A two-dimensional exciton near a dielectric interface in a magnetic field

At the distance d = 1 begins a medium with 1/3 times the permittivity, so v = 1/r + 0.5/√(r² + 4). In excitonic units the relative motion in the continuum plane has H = −½∇² + V, with V = −v + 0.005r² for equal masses and zero pseudomomentum in a field B = 0.2. Enclose E, the lowest level with angular momentum m = 1.

Bounds are rounded outwards (lower ones down, upper ones up), and coefficients so as to lower each tangent and raise the parabola. Gaps and percentages come from the printed numbers.

On radial functions, with measure r dr, H = −½(d²/dr² + (1/r)d/dr) + 0.5/r² + V. Near 0, v ≈ 1/r + 0.25, and far out v ≈ 1.5/r − 1/r³. Since V ≥ −1.5/r, the Coulomb level with no nodes, n = 3/2, gives E ≥ −1.5²/(2·1.5²) = −1/2. V is convex in 1/r, so it lies above its tangent at r = 1.8, −0.0541 − 1.209/r. Hence E ≥ −0.0541 − 1.209²/(2·1.5²) ≥ −0.379. V is concave in r², so it lies below the parabola −0.752 + 0.037r² that touches at r = 2.7. Its frequency is ω = √0.074, so E ≤ −0.752 + 2ω ≤ −0.207.

The positive function ψ = r (r + 22)^(39.6) exp(−(37/15)r) has
  Hψ/ψ = V − 1369/450 + 1/r + 100.38/(r + 22) − 764.28/(r + 22)².
Interval arithmetic shows that this exceeds −0.346 everywhere, so by Barta's theorem E does too.
Some values, each from the unrounded v:
r | r·v | V | tangent | parabola | Hψ/ψ
0.07 | 1.02 | −14.5 | −17.3 | −0.752 | −0.313
0.2 | 1.05 | −5.25 | −6.10 | −0.751 | −0.320
0.6 | 1.14 | −1.90 | −2.07 | −0.739 | −0.335
1 | 1.22 | −1.22 | −1.26 | −0.715 | −0.341
2 | 1.35 | −0.657 | −0.659 | −0.604 | −0.343
3 | 1.42 | −0.427 | −0.457 | −0.419 | −0.344
6 | 1.47 | −0.0657 | −0.256 | 0.580 | −0.331
10 | 1.49 | 0.351 | −0.175 | 2.95 | −0.201

Temple's E ≥ ⟨H⟩ − variance/(ρ − ⟨H⟩) needs a floor ρ under all but one level of m = 1. The tangent at r = 3.5, with n = 5/2, gives 0.1532 − 1.757²/(2·2.5²) ≥ −0.0938. That is used as ρ. The trial φ = r (1 + (1/3)r)exp(−r) has Hφ = r (−(1/6)r)exp(−r) + (V + 1/r)φ, so ⟨H⟩ ≈ 0.3269 − 0.7042 + 0.0361 = −0.3412, the first term being kinetic, with variance 6.01e-4. Subtracting 6.01e-4/0.247 gives E ≥ −0.3437.

Lehmann's and Ritz's bounds from r (1 + (α − 2/3)r)exp(−αr), with a geometric sequence of α chosen afresh in each row. The moments (uncertified) are Ritz's, and the variance is that of the mixture with the highest Temple bound. Gaps are relative to the last ⟨v⟩.
functions | first α | ratio | ⟨r⟩ | ⟨v⟩ | variance | lower | upper | gap/⟨v⟩ | seconds, given the α
1 | 1 | – | 2.42 | 0.704 | 6.0e-4 | −0.3437 | −0.3412 | 0.0034 | 0.01
2 | 1.2 | 1.2 | 2.30 | 0.726 | 1.3e-4 | −0.34302 | −0.34259 | 5.9e-4 | 0.01
3 | 0.88 | 1.2 | 2.31 | 0.725 | 4.8e-6 | −0.342692 | −0.342674 | 2.5e-5 | 0.02
5 | 0.7 | 1.2 | 2.31 | 0.725 | 6.4e-7 | −0.3426816 | −0.3426790 | 3.6e-6 | 0.02
8 | 0.5 | 1.2 | 2.31 | 0.725 | 5.0e-8 | −0.34267971 | −0.34267951 | 2.8e-7 | 0.03

So −0.34267971 ≤ E ≤ −0.34267951. Half of the variance comes from r < 5.5 with one function, and from r < 2.5 with 8. Relative to ⟨v⟩, the earlier lower bounds fall short of the best upper one by 22% (Coulomb), 5.0% (tangent) and 0.46% (Barta).

Varying d:
d | tangent | parabola | lower | upper
0.35 | −0.4595 | −0.24 | −0.42397 | −0.42395
0.7 | −0.4126 | −0.223 | −0.37370 | −0.37369
1 | −0.379 | −0.207 | −0.34268 | −0.34267
1.4 | −0.3451 | −0.188 | −0.31280 | −0.31279
2.8 | −0.2835 | −0.1446 | −0.25797 | −0.25796